A pentagon in the magnetic field B = 1.5

The vertices are (0, 0), (8, 1), (6, 3), (2, 2) and (0, 1). Bound the lowest eigenvalue λ₁ of the continuum (−i∇ − A)², with curl A = B and hard walls.

Bounds, including that on |A|, are rounded outwards (lower ones down, upper ones up). Percentages come from the printed bounds.

The flux is 1.5×13/2π = 3.10 quanta. Take A = B(0.1x − 0.9y + 1, 0.1x − 0.1y − 0.3).

corner | A/B | squared
(0, 0) | (1, −0.3) | 1.09
(8, 1) | (0.9, 0.4) | 0.97
(6, 3) | (−1.1, 0) | 1.21
(2, 2) | (−0.6, −0.3) | 0.45
(0, 1) | (0.1, −0.4) | 0.17

So |A| ≤ 1.1B, and by the triangle inequality no √λₙ moves faster than 1.1 per unit of B. If the bound so carried for level n exceeds Ritz value n − 1, Lehmann–Goerisch restores tight lower bounds below n. Each step thus spends at least one level. At B = 0, where Lehmann–Goerisch starts the chain from Liu's bound on a higher level, 2.7846 ≤ λ₁ ≤ 2.7847. Each row carries one bound to the next field, checks it against the Ritz value below it, and encloses λ₁ there.

at the old B | new B | carried bound | Ritz | λ₁
λ₁₅ ≥ 20.26 | 0.09 | (√20.26 − 0.099)² ≥ 19.37 | λ₁₄ ≤ 19.26 | 2.785 to 2.786
λ₁₄ ≥ 19.12 | 0.22 | (√19.12 − 0.143)² ≥ 17.88 | λ₁₃ ≤ 17.79 | 2.790 to 2.791
λ₁₃ ≥ 17.62 | 0.34 | (√17.62 − 0.132)² ≥ 16.52 | λ₁₂ ≤ 16.41 | 2.797 to 2.798
λ₁₂ ≥ 16.31 | 0.46 | (√16.31 − 0.132)² ≥ 15.26 | λ₁₁ ≤ 15.13 | 2.808 to 2.809
λ₁₁ ≥ 15.08 | 0.59 | (√15.08 − 0.143)² ≥ 13.98 | λ₁₀ ≤ 13.93 | 2.824 to 2.825
λ₁₀ ≥ 13.85 | 0.72 | (√13.85 − 0.143)² ≥ 12.80 | λ₉ ≤ 12.71 | 2.843 to 2.844
λ₉ ≥ 12.67 | 0.82 | (√12.67 − 0.11)² ≥ 11.89 | λ₈ ≤ 11.85 | 2.860 to 2.861
λ₈ ≥ 11.78 | 0.98 | (√11.78 − 0.176)² ≥ 10.60 | λ₇ ≤ 10.50 | 2.893 to 2.894
λ₇ ≥ 10.48 | 1.06 | (√10.48 − 0.088)² ≥ 9.917 | λ₆ ≤ 9.855 | 2.911 to 2.912
λ₆ ≥ 9.831 | 1.3 | (√9.831 − 0.264)² ≥ 8.245 | λ₅ ≤ 8.209 | 2.975 to 2.976
λ₅ ≥ 8.190 | 1.5 | (√8.190 − 0.22)² ≥ 6.979 | λ₄ ≤ 6.548 | 3.03726 to 3.03729

After 11 steps with 691 quintic functions (3.2 s), 3.03726 ≤ λ₁ ≤ 3.03729, a width of 0.012% of the magnetic shift, which is about 3.03729 − 2.7846 = 0.25269. Also 3.944 ≤ λ₂ ≤ 3.945 and 5.113 ≤ λ₃ ≤ 5.114. The Landau bound λ₁ ≥ B reaches 49% of λ₁, and the diamagnetic bound, which is the field-free 2.7846, reaches 92%. Uncertified, the field-free state has the position covariance C ≈ [0.896, 0.128; 0.128, 0.157], so its shift B² det C/tr C ≈ 0.266 in the best linear gauge is 1.05 times the true one.